Quantum Max Cut on a graph with 13 vertices and 16 edges

On 13 qubits, hᵢⱼ = (1 − SWAPᵢⱼ)/2 projects on a singlet. Bound the top eigenvalue λ of Σ hᵢⱼ over the 16 edges 1–2, 2–3, 2–11, 3–4, 4–5, 5–6, 5–9, 6–7, 7–8, 8–9, 9–10, 9–11, 10–11, 11–12, 11–13, 12–13.

Bounds are rounded outwards (lower ones down, upper ones up). Percentages come from the printed bounds, and the share of λ that the matching achieves is rounded down.

Any state's score bounds λ from below. A maximum cut, {1,3,5,7,8,10,11,13} | {2,4,6,9,12}, misses 7–8, 10–11, 11–13, and scores 13/2 as a product state. Singlets on the matching 2–11, 3–4, 5–6, 7–8, 9–10, 12–13 leave 1/4 on the other edges, and score 6 + 10/4 = 8.5.

From above, a star of d edges has Σh ≤ (d+1)/2, so the positive parts of 2⟨h⟩ − 1 form a fractional matching. Its dual, yᵢ + yⱼ ≥ 1 with y = 1/2 on every vertex, gives λ ≤ (16 + 6.5)/2 = 11.25.

Squares of Hermitian operators are nonnegative, and expand by h² = h and {hᵢⱼ, hᵢₖ} = (hᵢⱼ + hᵢₖ − hⱼₖ)/2.
  (2 − (h₁,₂ + h₂,₃ + h₂,₁₁))² = 4 − 2(h₁,₂ + h₂,₃ + h₂,₁₁) − 0.5(h₁,₃ + h₁,₁₁ + h₃,₁₁), weight 54
  (5 − 4h₃,₄ − 2h₄,₅)² = 25 − 20h₃,₄ − 12h₄,₅ − 4h₃,₅, weight 5
  (10 − 4h₄,₅ − 5(h₅,₆ + h₅,₉))² = 100 − 44h₄,₅ − 52.5(h₅,₆ + h₅,₉) − 10(h₄,₆ + h₄,₉) − 12.5h₆,₉, weight 1
  (3 − 2(h₅,₆ + h₆,₇))² = 9 − 6(h₅,₆ + h₆,₇) − 2h₅,₇, weight 9
  (3 − 2(h₆,₇ + h₇,₈))² = 9 − 6(h₆,₇ + h₇,₈) − 2h₆,₈, weight 9
  (3 − 2(h₇,₈ + h₈,₉))² = 9 − 6(h₇,₈ + h₈,₉) − 2h₇,₉, weight 9
  (3 − 2(h₅,₉ + h₈,₉))² = 9 − 6(h₅,₉ + h₈,₉) − 2h₅,₈, weight 9
  (3 − 2(h₉,₁₀ + h₉,₁₁ + h₁₀,₁₁))² = 9 − 6(h₉,₁₀ + h₉,₁₁ + h₁₀,₁₁), weight 18
  (3 − 2(h₁₁,₁₂ + h₁₁,₁₃ + h₁₂,₁₃))² = 9 − 6(h₁₁,₁₂ + h₁₁,₁₃ + h₁₂,₁₃), weight 18
The weighted sum is ≥ 0, with constant 54×4 + 5×25 + 100 + 9×9 + 9×9 + 9×9 + 9×9 + 18×9 + 18×9 = 1089. Dropping non-edges, each coefficient of −h should reach 108:
  1–2: 54×2 = 108
  2–3: 54×2 = 108
  2–11: 54×2 = 108
  3–4: 5×20 = 100, short by 8
  4–5: 5×12 + 44 = 104, short by 4
  5–6: 52.5 + 9×6 = 106.5, short by 1.5
  5–9: 52.5 + 9×6 = 106.5, short by 1.5
  6–7: 2×9×6 = 108
  7–8: 2×9×6 = 108
  8–9: 2×9×6 = 108
  9–10: 18×6 = 108
  9–11: 18×6 = 108
  10–11: 18×6 = 108
  11–12, 11–13: 18×6 = 108
  12–13: 18×6 = 108
Since h ≤ 1, λ ≤ (1089 + 15)/108 < 10.2223.

Diagonalization certifies 9.3488 ≤ λ ≤ 9.3489. Measured from the lower end, the stars are 20% off and these squares 9.3%. At level k of a hierarchy, a semidefinite program finds the best sum of squares of degree-k polynomials in Paulis or swaps:
  Pauli level 1 (67 moments): λ ≤ 13.0234, 39% off
  swap level 1 (1662 moments, 1 s): λ ≤ 9.5882, 2.6% off
  Pauli level 2 (1662 moments, 2 s): λ ≤ 9.4634, 1.2% off

Uncertified ⟨h⟩ at swap level 1 (in brackets, the top eigenstate), for one edge of each symmetry class: 0.73 (0.78) on 1–2, 0.59 (0.57) on 2–3, 0.62 (0.56) on 2–11, 0.78 (0.71) on 3–4, 0.65 (0.71) on 4–5, 0.62 (0.53) on 5–6, 0.56 (0.39) on 5–9, 0.71 (0.84) on 6–7, 0.63 (0.44) on 7–8, 0.71 (0.87) on 8–9, 0.47 (0.42) on 9–10, 0.32 (0.23) on 9–11, 0.71 (0.80) on 10–11, 0.30 (0.25) on 11–12, 0.90 (1.00) on 12–13. The relaxation puts 4.087 on the 10 pairs within {5…9}, where a total spin ≥ 1/2 allows (5 − 1)(5 + 3)/8 = 4. That constraint alone gives 9.5534, closing 15% of the gap. Summed before rounding, the relaxation puts 3.223 on 5–6, 5–9, 6–7, 7–8, 8–9, whose top eigenvalue is ≈ 3.118. That constraint alone gives 9.5321, closing 23% of the gap.

By the printed squares alone, the matching achieves 8.5/10.2223 ≥ 83.1% of λ.